Casimir bounds for Cu₈Cr₂ as a sawtooth ring of 5 triangles

Sites 1, 3…9 are Cu²⁺ (s = 1/2); sites 2, 10 are Cr³⁺ (s = 3/2). H = Σ J Sᵢ·Sⱼ over 15 bonds (model values, cm⁻¹):
J = 100 on 3–4, 8–9
J = 20 on 1–2, 1–10
J = 10 on 4–5, 5–6, 6–7, 7–8
J = −10 on 1–3, 1–9, 2–3, 3–5, 5–7, 7–9, 9–10
Bound E₀, the lowest of its 4096 energies, by splitting H into solvable pieces.

Bounds are rounded outwards (lower ones down, upper ones up). Gaps, the slack and its shares come from the printed numbers.

If H is a sum of pieces, E₀ is at least the sum of their lowest eigenvalues. S(A) sums the spins on the sites A, so S(A)² = Σ s(s+1) + 2Σ Sᵢ·Sⱼ. Two such spins of sizes a and b, coupled to c (written a ⊗ b → c), have S(A)·S(B) = [c(c+1) − a(a+1) − b(b+1)]/2. Images are under (2 10)(3 9)(4 8)(5 7).

Minimizing each bond, E₀ ≥ −2×20×(1/2)×(3/2 + 1) − 5×10×(1/2)×(1/2) − 2×10×(1/2)×(3/2) − 2×100×(1/2)×(1/2 + 1) − 4×10×(1/2)×(1/2 + 1) = −257.5. That would need S₁·S(2,10) = −2×1.25 = −2.5, below its minimum −2.

A star is a site with some of its neighbours. A linear program shares the couplings among stars:
  20 S₁·S(2,10) ≥ −20×(1/2)×(3 + 1) = −40
  10 S₄·S(3,5) ≥ −10×(1/2)×(1 + 1) = −10; likewise S₈·S(7,9)
  10 S₆·S(5,7) ≥ −10×(1/2)×(1 + 1) = −10
  −10 S₁·S₃ ≥ −10×(1/2)×(1/2) = −2.5; likewise S₁·S₉
  −10 S₂·S₃ ≥ −10×(3/2)×(1/2) = −7.5; likewise S₉·S₁₀
  90 S₃·S₄ ≥ −90×(1/2)×(1/2 + 1) = −67.5; likewise S₈·S₉
  −10 S₃·S₅ ≥ −10×(1/2)×(1/2) = −2.5; likewise S₇·S₉
  −10 S₅·S₇ ≥ −10×(1/2)×(1/2) = −2.5
Pairs in several pieces get their full J: 90 + 10 = 100 on 3–4 (and pairs equivalent by symmetry). So E₀ ≥ −40 − 2×10 − 10 − 2×2.5 − 2×7.5 − 2×67.5 − 2×2.5 − 2.5 = −232.5. Triangles such as S(1,2,3)² gain nothing.

S(A)², S(B)² and S(A)·S(B) commute, so mixed pieces are solvable too, bonded or not:
  17.5 S₁·S(2,10) ≥ −17.5×(1/2)×(3 + 1) = −35
  −10 S₃·S(1,2) + 1.25 S(1,2)² is least at 1/2 ⊗ 2 → 5/2: −10×1 + 1.25×6 = −2.5 [2 images]
  5 S(3,4,5)² ≥ 5×(1/2)×(3/2) = 3.75; likewise S(7,8,9)²
  10 S₆·S(5,7) ≥ −10×(1/2)×(1 + 1) = −10
  90 S₃·S₄ ≥ −90×(1/2)×(1/2 + 1) = −67.5; likewise S₈·S₉
  −20 S₃·S₅ ≥ −20×(1/2)×(1/2) = −5; likewise S₇·S₉
  −10 S₅·S₇ ≥ −10×(1/2)×(1/2) = −2.5
Pairs in several pieces get their full J: 17.5 + 2.5 = 20 on 1–2; 90 + 10 = 100 on 3–4; 10 − 20 = −10 on 3–5 (and pairs equivalent by symmetry). Subtract the squares' s(s+1) terms, 32.5×0.75 + 2.5×3.75 = 33.75. So E₀ ≥ −35 − 2×2.5 + 2×3.75 − 10 − 2×67.5 − 2×5 − 2.5 − 33.75 = −223.75.

Any state's mean energy bounds E₀ from above. A collinear state with 2, 3, 5, 7, 9, 10 down frustrates 1–3, 1–9 and gives −2×25 − 2×15 − 2×7.5 − 7×2.5 + 2×2.5 = −107.5. In a coupled state Sᵢ acts as gᵢS(A) (projection theorem), with g = 1 at first. Joining A to B adds the energy K times the product S(A)·S(B), where K = Σ J gᵢgⱼ over the bonds between them:
  Align S(2,10) to 3: g = 1/2.
  Align S(5,7) to 1: g = 1/2, inner bonds −10×0.25 = −2.5.
  S₈ with S₉, 1/2 ⊗ 1/2 → 0: product (0 − 0.75 − 0.75)/2 = −0.75, K = 100, energy −75.
  S₃ with S₄, 1/2 ⊗ 1/2 → 0: product (0 − 0.75 − 0.75)/2 = −0.75, K = 100, energy −75.
  S(5,7) with S₆, 1 ⊗ 1/2 → 1/2: product (0.75 − 2 − 0.75)/2 = −1, K = 2×10×(1/2) = 10, energy −10; g scales by (2 − 1)/0.75 = 4/3 and −1/3.
  S₁ with S(5,6,7), 1/2 ⊗ 1/2 → 1: product (2 − 0.75 − 0.75)/2 = 0.25, K = 0, energy 0; g scales by 1/2 and 1/2.
  S(1,5,6,7) with S(2,10), 1 ⊗ 3 → 2: product (6 − 2 − 12)/2 = −4, K = 2×20×(1/2)×(1/2) = 10, energy −40.
So E₀ ≤ −2.5 − 2×75 − 10 − 40 = −202.5, with S = 2 carried by S(1,2,5,6,7,10).

method | certified E₀ | relative gap to −205.689
15 bonds | ≥ −257.50 | 25%
+ 60 stars | ≥ −232.50 | 13%
+ 5 triangles | ≥ −232.50 | 13%
11 pieces as above | ≥ −223.75 | 8.8%
best mixed pieces found (1 s) | ≥ −222.64 | 8.2%
SDP, ⟨O†O⟩ ≥ 0 for O linear in the spins (25 moments, <0.1 s) | ≥ −288.13 | 40%
SDP, O quadratic (388 moments, 0.3 s) | ≥ −205.735 | 0.022%
collinear | ≤ −107.50 | 48%
coupled | ≤ −202.50 | 1.6%
diagonalization (blocks ≤ 201, <0.1 s) | −205.690 to −205.689 | 0

Uncertified ⟨Sᵢ·Sⱼ⟩, averaged over images, in the ground state (coupled state in brackets): −1.00 (−1.00) on 1–2, −0.03 (0.00) on 1–3, 0.17 (0.00) on 2–3, −0.74 (−0.75) on 3–4, 0.08 (0.00) on 3–5, −0.09 (0.00) on 4–5, −0.50 (−0.50) on 5–6, 0.25 (0.25) on 5–7. The last split's slack, −205.689 + 223.75 = 18.061, divides among its pieces by how far their means in that state (from unrounded correlations) exceed their minima:
piece | mean | minimum | share with images
−10 S₃·S(1,2) + 1.25 S(1,2)² | 1.7 | −2.5 | 47%
−20 S₃·S₅ | −1.63 | −5 | 37%
90 S₃·S₄ | −66.2 | −67.5 | 14%
5 S(3,4,5)² | 3.804 | 3.75 | 1%
10 S₆·S(5,7) | −9.905 | −10 | 1%
17.5 S₁·S(2,10) | −34.959 | −35 | <0.5%
−10 S₅·S₇ | −2.465 | −2.5 | <0.5%

Diagonalization finds S = 3 for the ground state, not the coupled state's 2. It puts other total spins, led by 2, above −204.03, so at least 1.659 cm⁻¹ higher.